Local-energy lower bounds in the S sector of charges −2, −3, +6 with masses 3, 1, 12

Particles 1, 2 and 3 have charges −2, −3, +6 and masses 3, 1, 12, and move in continuous space. With ħ = 1,
H = p₁²/6 + p₂²/2 + p₃²/24 − 12/r₁ − 18/r₂ + 6/r₁₂,
where r₁ and r₂ are measured from particle 3 and p₃ = −p₁ − p₂.
The S sector has L = 0 and even parity. Its continuum starts at E∞ = −172.8, the 1s energy of the pair (1, 3), whose reduced mass is 2.4. Bound the bottom E₁ of its spectrum from below without knowing any higher level, with gaps relative to the binding energy B = E∞ − E₁.

Bounds and the final range are rounded outwards (lower ends down, upper ends up). Gaps come from the printed numbers.

Barta's inequality. Take φ = exp(−S), which needn't be normalizable. Writing ψ = φf gives ⟨H⟩ = ∫ |φ|² Σᵢ|∇ᵢf|²/(2mᵢ) + ⟨Hφ/φ⟩, so E₁ is at least the infimum of the local energy Hφ/φ = V + Σᵢ(ΔᵢS − |∇ᵢS|²)/(2mᵢ). The poles of the potential V cancel if S's slope in each distance is exactly that pair's reduced mass times its attraction, here 2.4 × 12, (12/13) × 18 and −0.75 × 6. That gives S₀ = 28.8r₁ + (216/13)r₂ − 4.5r₁₂ and, with θᵢ the angle at particle i,
Hφ/φ = −43659/130 + 43.2 cos θ₁ + (972/13) cos θ₂ − (2592/65) cos θ₃.
This is least on a straight line, since a stationary triangle would need all three cosines' coefficients to share a strict sign. With particle 1, 2 or 3 in the middle it is −44739/130, −52947/130 or −23139/130, so E₁ ≥ −52947/130. Dropping the repulsion and p₃² gives −378, which is better. From above, 126 Hylleraas terms give E₁ ≤ −251.942, which sets the scale B ≈ 79.14.

Cubic corrections. Take S = S₀ + P/(ℓ² + r₁² + r₂²) with ℓ = 0.2, where the cubic P leaves those slopes unchanged wherever two particles meet. Hφ/φ is concave in P, so the best P solves a convex problem. Its terms were dropped one at a time, always the one least missed on a sample of triangles. The table admits them in the reverse order, and gives the best bound so far:
term added | E₁ ≥ | gap/B
r₁(r₂² − r₁₂²) | −52947/130 | 2.0
r₁₂² | −363 | 1.4
r₂³ | −333.8 | 1.0
r₁³ | −322.4 | 0.89
r₁₂³ | −313.8 | 0.78
r₂(r₁² − r₁₂²) | −304.5 | 0.66
[r₁r₂(r₁ + r₂ − r₁₂) + r₁₂(r₁² + r₂²)/2] | −295.4 | 0.55
r₁₂(r₁² − r₂²) | −294.1 | 0.53
r₂² | −291.6 | 0.50
r₁² | −290.8 | 0.49
With all the terms, ℓ = 0.03 gives −307.3, ℓ = 0.07 gives −297.9 and ℓ = 0.5 gives −305.7.

Certificates. Clearing denominators turns Hφ/φ − E into a polynomial of degree 11, and its Bernstein coefficients are checked to be nonnegative on boxes of size and shape that cover all triangles, however large. With P's coefficients rounded, which can cost a little,
P = 0.45r₁₂² − 3.8r₁(r₂² − r₁₂²) proves E₁ ≥ −363;
P = 1.05r₁₂² − 5.56r₁³ − 4.23r₂³ − 1.93r₁(r₂² − r₁₂²) proves E₁ ≥ −322.7;
P = 0.43r₂² + 0.94r₁₂² − 15r₁³ − 9.6r₂³ − 4.6r₁₂³ − 4r₁(r₂² − r₁₂²) − 8.1r₂(r₁² − r₁₂²) + 3.8r₁₂(r₁² − r₂²) + 7.2[r₁r₂(r₁ + r₂ − r₁₂) + r₁₂(r₁² + r₂²)/2] proves E₁ ≥ −292.6. On a few triangles, the local energy of S₀ compares as follows with that for the last P, whose three parts use the unrounded slopes:
r₁, r₂, r₁₂ | Hφ/φ for S₀ | S's three slopes | V | terms linear in S | quadratic term | Hφ/φ
0.07, 0.14, 0.21 | −178 | 27.8, 12.1, 0.800 | −271.4 | 219.8 | −229.1 | −280.7
0.07, 0.35, 0.28 | −344 | 29.8, 5.15, 1.62 | −201.4 | 196.6 | −206.0 | −210.8
0.07, 0.35, 0.42 | −178 | 30.2, 5.99, 0.322 | −209 | 192 | −200 | −217
0.14, 0.07, 0.07 | −407 | 19.0, 16.5, 0.0777 | −257.14 | 320.97 | −247.35 | −183.52
0.21, 0.28, 0.35 | −250 | 23.1, 9.20, 1.84 | −104.286 | 55.533 | −181.259 | −230.012
0.28, 0.35, 0.07 | −344 | 21.3, 12.2, −2.56 | −9 | 10 | −188 | −187
0.35, 0.14, 0.28 | −345 | 13.5, 17.6, 3.26 | −141.4 | 158.6 | −221.2 | −204.0
0.42, 0.56, 0.7 | −250 | 23.6, 9.08, 0.794 | −52 | 24 | −171 | −199

What holds the cubic bound down at ℓ = 0.2. The dual optimum (uncertified) is a distribution over the triangles where Hφ/φ is least. Each row merges nearby triangles and shows the heaviest:
weight | r₁, r₂, r₁₂
51% | 0.085, 0.107, 0.164
19% | 0.011, 0.100, 0.089 (flat)
16% | 0.0336, 0.0336, ≈ 0 (flat)
7% | infinitely large, as 1.00 : 1.00 : ≈ 0 (flat)
4% | infinitely large, as 1.00 : ≈ 0 : 1.00 (flat)
3% | 0.0656, ≈ 0, 0.0656 (flat)
< 1% | all others

Higher degrees. Take S = S₀ + P/(ℓ² + r₁² + r₂²)ⁿ, with P of degree 2n + 1 and ℓ from a coarse scan:
n | coefficients | ℓ | E₁ ≥ | gap/B | seconds
1 | 10 | 0.2 | −290.8 | 0.49 | 1
2 | 40 | 0.1 | −258 | 0.077 | 7
3 | 98 | 0.07 | −252.934 | 0.013 | 40
So −252.934 ≤ E₁ ≤ −251.942. The binding energy lies between 79.142 and 80.134.